A Delsarte–Yudin test of a set of 4 × 4 × 3 product states as a ground state of 1/r on ℂP⁷

N = 48 pure states of a system with 8 levels act as classical particles. Unit vectors x and y have the distance r = √(1 − |⟨x,y⟩|²). The energy E sums 1/r over all 1128 pairs, and E₀ is its minimum. The candidate is the products of one each of a qubit's 4 tetrahedral states, a qubit's 4 tetrahedral states and a qubit's 3 trine states.

Bounds are rounded outwards (lower ones down, upper ones up). Unlike other decimals, differences from a bound (also as percentages) use its printed value.

Squared overlaps multiply. Within the factors they are 1 (×1), 1/3 (×3); 1 (×1), 1/3 (×3); 1 (×1), 1/4 (×2).

With t = |⟨x,y⟩|², a pair has f(t) = 1/(1 − t)^(1/2). The zonal polynomials of ℂP⁷ are P₁ = (8t − 1)/7, P₂ = (45t² − 18t + 1)/28, P₃ = (220t³ − 165t² + 30t − 1)/84, … Decimals are calculated from unrounded values, and then rounded.
t | partners n | f | P₁ | P₂ | P₃
1/36 | 18 | 1.01419 | −1/9 | 11/576 | −241/69984
1/12 | 12 | 1.04447 | −1/21 | −3/448 | 13/2268
1/9 | 9 | 1.06066 | −1/63 | −1/63 | 109/15309
1/4 | 2 | 1.1547 | 1/7 | −11/448 | −1/224
1/3 | 6 | 1.22474 | 5/21 | 0 | −8/567
So E/N = ½ Σ n f = 24.9964. The candidate's structure factors S_k = 1 + Σ n P_k are S₁ = 0, S₂ = 15/14, S₃ = 4433/4536, so it's a 1-design. Any configuration's S_k are sums of squares, and for h = Σ c_k P_k,
2E/N = 48c₀ − h(1) + Σ n (f − h) + Σ_(k≥1) c_k S_k.
A bound needs h ≤ f and c₁, c₂, … ≥ 0.

With S₁ = 0 the 47 partners have the mean t = 5/47, so Jensen's inequality suggests a tangent there. At t = 5/47, f = 1.05785 and f′ = 0.591893, so the tangent is h = 1.06887 + 0.517906 P₁. The slack f − h = (t − 5/47)² f⁽²⁾(ξ)/2 is nonnegative, like every derivative of f. Hence E₀/N ≥ (48c₀ − h(1))/2 ≈ (48 × 1.06887 − 1.58678)/2, and
24.859 ≤ E₀/N ≤ 24.997.

These bounds differ by 0.138, which is 44% of the 0.311 saved over random positions. Of the slack, 18.8% comes from t = 1/36, 1.1% from t = 1/12, under 0.1% from t = 1/9, 8.7% from t = 1/4 and 71.4% from t = 1/3. The candidate is not a ground state: numerical descent reaches a verified E/N ≤ 24.865, which is below the candidate's E/N by 0.131, or 95% of the gap. So 24.859 ≤ E₀/N ≤ 24.865.